Relaxation rate of a birth–death process with pairwise autocatalysis

A count n = 0, 1, 2, … rises by one at rate b(n) = 8 + 3n + 0.2n(n − 1) (inflow + division + pairwise autocatalysis) and falls by one at rate d(n) = n(n + 1) (recombination with an excess partner). Bound the generator's gap Δ, with no cut-off on n.

Bounds are rounded outwards (lower ones down, upper ones up), and the constant B in Hardy's inequality is rounded up. Percentages come from the printed bounds.

For any observable f, the differences f(n+1) − f(n) decay under a tridiagonal matrix whose row n is −d(n), a(n) = b(n) + d(n+1), −b(n+1). Constants drop out, so its lowest level is Δ. A positive trial vector with successive ratios v(n) gives Chen's Barta-type bound Δ ≥ inf κ(n), κ = a(n) − d(n)/v(n−1) − b(n+1)v(n).
With v = 1, κ = 1.6n − 1, and runs −1, 0.6, 2.2, 3.8, 5.4, 7, …. Its least value is at n = 0, and gives no bound.

From π(n+1)/π(n) = b(n)/d(n+1), the equilibrium π runs 0.0231, 0.0924, 0.1695, 0.2034, 0.1851, 0.1382, 0.0888, 0.0508, 0.0264, 0.0127, 0.0057, 0.0024, …, with median 4. Hardy's inequality gives Δ ≥ 1/(4B), where B is the largest product of a tail's probability and the resistance Σ1/(πb) between it and the median. From the unrounded π, the largest on each side are 0.285 × 0.680 for n ≤ 2 and 0.188 × 0.509 for n ≥ 6. So Δ ≥ 1/(4 × 0.194) ≥ 1.28.

To force κ ≥ x, take p(n) = b(n+1)v(n) from the pivots p(n) = a(n) − x − b(n)d(n)/p(n−1):
n | b | d | a | p at x = 4.2, rounded down | at 4.4, up
0 | 8 | 0 | 10 | 5.8 | 5.6
1 | 11 | 2 | 17 | 9 | 8.68
2 | 14.4 | 6 | 26.4 | 12.6 | 12.1
3 | 18.2 | 12 | 38.2 | 16.6 | 15.8
4 | 22.4 | 20 | 52.4 | 21.2 | 19.7
5 | 27 | 30 | 69 | 26.5 | 23.5
6 | 32 | 42 | 88 | 33 | 26.5
7 | 37.4 | 56 | 109.4 | 41.7 | 26
8 | 43.2 | 72 | 133.2 | 54.4 | 9.17
9 | 49.4 | 90 | 159.4 | – | −329
As p(8) ≥ b(9), continue with v = 1. Then κ(9 + j) − 4.2 ≥ 1.6j + 9.2 ≥ 0, so Δ ≥ 4.2. The pivot −329 shows that a finite block has a level at or below 4.4, so Δ ≤ 4.4.

The same two tests, with x optimized:
pivots kept | tail v | Δ ≥ | Δ ≤ | width over the best upper bound | seconds
3 | 1 | 1.50 | 6.46 | 115% | 0.03
5 | 1 | 3.26 | 5.19 | 45% | 0.03
8 | 1 | 4.198 | 4.47 | 6.3% | 0.03
10 | 1 | 4.282 | 4.337 | 1.3% | 0.03
13 | 1 | 4.29678 | 4.3004 | 0.084% | 0.03
15 | 1 | 4.29742 | 4.29789 | 0.011% | 0.04
18 | 1 | 4.29749 | 4.29752 | <0.001% | 0.03

So 4.29749 ≤ Δ ≤ 4.29752, a width of under 0.001% of the upper bound. Hardy reaches 30% of that bound. The test function n has ⟨b⟩/Var n ≈ 22.32/4.167, about 1.25 times that bound (uncertified).